An entropy bound for a polygonal well

(a) A particle in the plane has H = −∇² + N² (ħ²/2m = 1), where N = max[|−3x − y|, |3x − 3y|]. Enclose its lowest energy E₀.
(b) As in (a), with N = max[|−4x − y|, |3x − 3y|].
(c) As in (a), with N = max[|−6x − y|, |3x − 3y|].

Bounds are rounded outwards (lower ones down, upper ones up). Percentage gaps come from the rounded numbers as printed.

(a) Cut the polygon N ≤ 1 into triangles from the origin, which come in opposite pairs. Half of the polygon's sides are
  −3x − y = 1 from (−1/3, 0) to (−1/6, −1/2): area 1/12, |∇N|² = 10
  3x − 3y = 1 from (−1/6, −1/2) to (1/3, 0): area 1/12, |∇N|² = 18
So its area is A = 2(1/12 + 1/12) = 1/3, and |∇N|² has the mean μ = 2(5/6 + 3/2)/(1/3) = 14.

The logarithmic Sobolev inequality and Gibbs's principle give βE₀ ≥ 2 + ln(πβ/Z) for every β > 0, where Z = ∫exp(−βN²) = A/β. The best β makes the right side 2. The logarithmic Sobolev bound is E₀ ≥ 2√(π/A) = 2√(3π) = 2√3·√π > 6.13.

A maximum exceeds an average, so N² ≥ (1/3)(−3x − y)² + (2/3)(3x − 3y)² = 9x² − 10xy + 19y²/3. With that oscillator's matrix M, E₀ ≥ √(tr M + 2√det M) = √(46/3 + 2√32) = √(46/3 + 8√2) > 5.16, which is worse.

The state exp(−aN²/2) has the energy μa + 1/a. The best width of the trial state gives E₀ ≤ 2√μ = 2√14 < 7.49.

So 6.13 ≤ E₀ ≤ 7.49, a gap of 18% of the upper bound. A grid gives about 6.47 (uncertified).

(b) Half of the polygon's sides are
  −4x − y = 1 from (−4/15, 1/15) to (−2/15, −7/15): area 1/15, |∇N|² = 17
  3x − 3y = 1 from (−2/15, −7/15) to (4/15, −1/15): area 1/15, |∇N|² = 18
So its area is A = 2(1/15 + 1/15) = 4/15, and |∇N|² has the mean μ = 2(17/15 + 6/5)/(4/15) = 35/2.

The logarithmic Sobolev bound is E₀ ≥ 2√(π/A) = 2√(15π/4) = √15·√π > 6.86.

A maximum exceeds an average, so N² ≥ (1/2)(−4x − y)² + (1/2)(3x − 3y)² = 25x²/2 − 5xy + 5y². With that oscillator's matrix M, E₀ ≥ √(tr M + 2√det M) = √(35/2 + 2√(225/4)) = √130/2 > 5.70, which is worse.

The best width of the trial state gives E₀ ≤ 2√μ = 2√(35/2) = √70 < 8.37.

So 6.86 ≤ E₀ ≤ 8.37, a gap of 18% of the upper bound. A grid gives about 7.20 (uncertified).

(c) Half of the polygon's sides are
  −6x − y = 1 from (−4/21, 1/7) to (−2/21, −3/7): area 1/21, |∇N|² = 37
  3x − 3y = 1 from (−2/21, −3/7) to (4/21, −1/7): area 1/21, |∇N|² = 18
So its area is A = 2(1/21 + 1/21) = 4/21, and |∇N|² has the mean μ = 2(37/21 + 6/7)/(4/21) = 55/2.

The logarithmic Sobolev bound is E₀ ≥ 2√(π/A) = 2√(21π/4) = √21·√π > 8.12.

A maximum exceeds an average, so N² ≥ (2/3)(−6x − y)² + (1/3)(3x − 3y)² = 27x² + 2xy + 11y²/3. With that oscillator's matrix M, E₀ ≥ √(tr M + 2√det M) = √(92/3 + 2√98) = √(92/3 + 14√2) > 7.10, which is worse.

The best width of the trial state gives E₀ ≤ 2√μ = 2√(55/2) = √110 < 10.49.

So 8.12 ≤ E₀ ≤ 10.49, a gap of 23% of the upper bound. A grid gives about 8.81 (uncertified).